Four electrons on a sphere

Four electrons move on a continuous sphere of radius R = 2 bohr. In units of R and ħ²/mR², and with angular momenta l, H = Σ½lᵢ² + ΣV over six pairs, with V = 2/r along the chord r. E is the lowest level of symmetry ³Gᵉ.

Bounds are rounded outwards (lower ones down, upper ones up). Gaps come from the printed numbers.

Shells l = 0, 1, 2, 3, … have energies 0, 1, 3, 6, … This symmetry first occurs in the configuration sp²d, and has 1, 1, 3, 3, 9, 5, 18, … multiplets at kinetic energies 5, 7, 8, 9, 10, 12, 13, … So r ≤ 2 gives E ≥ 5 + 6 × 1 = 11.

In Legendre polynomials 1/r = ΣPₖ and r = 4/3 − (4/5)P₁ − (4/21)P₂ − (4/45)P₃ − … By exchange symmetry and angular momentum J, that state and the first of some other symmetries have these numbers of pairs.
pair | J | ⟨1/r⟩ = ⟨P₀⟩ + ⟨P₁⟩ + … | ⟨r⟩ | ³Gᵉ | ¹Gᵉ | ⁵Fᵉ | ⁵Dᵉ
sp, antisymmetric | 1 | 1 − 1/3 = 2/3 | 8/5 | 3/2 | 3/2 | 2 | 2
sp, symmetric | 1 | 1 + 1/3 = 4/3 | 16/15 | 1/2 | 1/2 | 0 | 0
sd, antisymmetric | 2 | 1 + 0 − 1/5 = 4/5 | 48/35 | 1 | 0 | 1 | 1
sd, symmetric | 2 | 1 + 0 + 1/5 = 6/5 | 136/105 | 0 | 1 | 0 | 0
p², antisymmetric | 1 | 1 + 0 − 1/5 = 4/5 | 48/35 | 0 | 0 | 1 | 1
p², symmetric | 2 | 1 + 0 + 1/25 = 26/25 | 232/175 | 1 | 1 | 0 | 0
pd, antisymmetric | 1 | 1 − 1/15 + 1/5 − 9/35 = 92/105 | 48/35 | 0 | 0 | 0 | 9/10
pd, antisymmetric | 2 | 1 + 1/5 − 1/5 − 3/35 = 32/35 | 128/105 | 0 | 0 | 2/3 | 1/6
pd, antisymmetric | 3 | 1 − 2/5 + 2/35 − 3/245 = 158/245 | 1208/735 | 3/2 | 3/2 | 4/3 | 14/15
pd, symmetric | 3 | 1 + 2/5 + 2/35 + 3/245 = 72/49 | 736/735 | 1/2 | 1/2 | 0 | 0
For ³Gᵉ, first order is 5 + 2 × (1.0000 + 0.6667 + 0.8000 + 1.0400 + 0.9673 + 0.7347), so E ≤ 15.418. Bazley's V ≥ Π(ΠV⁻¹Π)⁻¹Π, with Π projecting on this configuration, puts 1/⟨r⟩ for ⟨1/r⟩, giving 5 + 2 × (0.9375 + 0.4688 + 0.7292 + 0.7543 + 0.9127 + 0.4993) ≈ 13.604, but the untouched levels start at 7, so only that much is proved.

Projecting V + c on all products under a kinetic cut leaves the others above cut − 6c. For example 1/(V + 2.2) ≈ 0.260 − 0.0799P₁ − 0.0435P₂ − 0.0272P₃ − … Against Rayleigh–Ritz there, relative to the Coulomb shift 9.50:
cut | multiplets | c | lower | upper | gap | time
8 | 2 | 0 | 8.000 | 15.187 | 76% | 9 ms
10 | 8 | 0 | 10.000 | 14.889 | 51% | 30 ms
12 | 17 | 0 | 12.000 | 14.670 | 28% | 40 ms
14 | 40 | 0 | 14.000 | 14.574 | 6.0% | 70 ms
18 | 81 | 0.5 | 14.356 | 14.527 | 1.8% | 0.16 s
22 | 168 | 1.2 | 14.386 | 14.510 | 1.3% | 0.53 s
28 | 380 | 2.2 | 14.408 | 14.499 | 0.96% | 2.6 s
At the last cut c = 0 would give 14.386. Altogether 14.408 ≤ E ≤ 14.499. In the trial state's main configurations, the projected (and trial) state has weight 0.876 (0.850) in sp²d, 0.045 (0.052) in s²pf, 0.033 (0.039) in p²d², 0.021 (0.028) in spdf and 0.009 (0.011) in sd³, and its pairs average P₁ ≈ −0.194 (−0.197), P₂ ≈ −0.044 (−0.050) and P₃ ≈ −0.008 (−0.011).

The same method encloses those other symmetries' lowest levels.
symmetry | first in | first order | lowest level | against E
¹Gᵉ | sp²d | 5 + 2 × (1.0000 + 0.6667 + 1.2000 + 1.0400 + 0.9673 + 0.7347) ≈ 16.217 | [14.570, 14.670] | 0.071 to 0.262 above
⁵Fᵉ | sp²d | 5 + 2 × (1.3333 + 0.8000 + 0.8000 + 0.6095 + 0.8599) ≈ 13.805 | [13.627, 13.640] | 0.768 to 0.872 below
⁵Dᵉ | sp²d | 5 + 2 × (1.3333 + 0.8000 + 0.8000 + 0.7886 + 0.1524 + 0.6019) ≈ 13.952 | [13.775, 13.792] | 0.616 to 0.724 below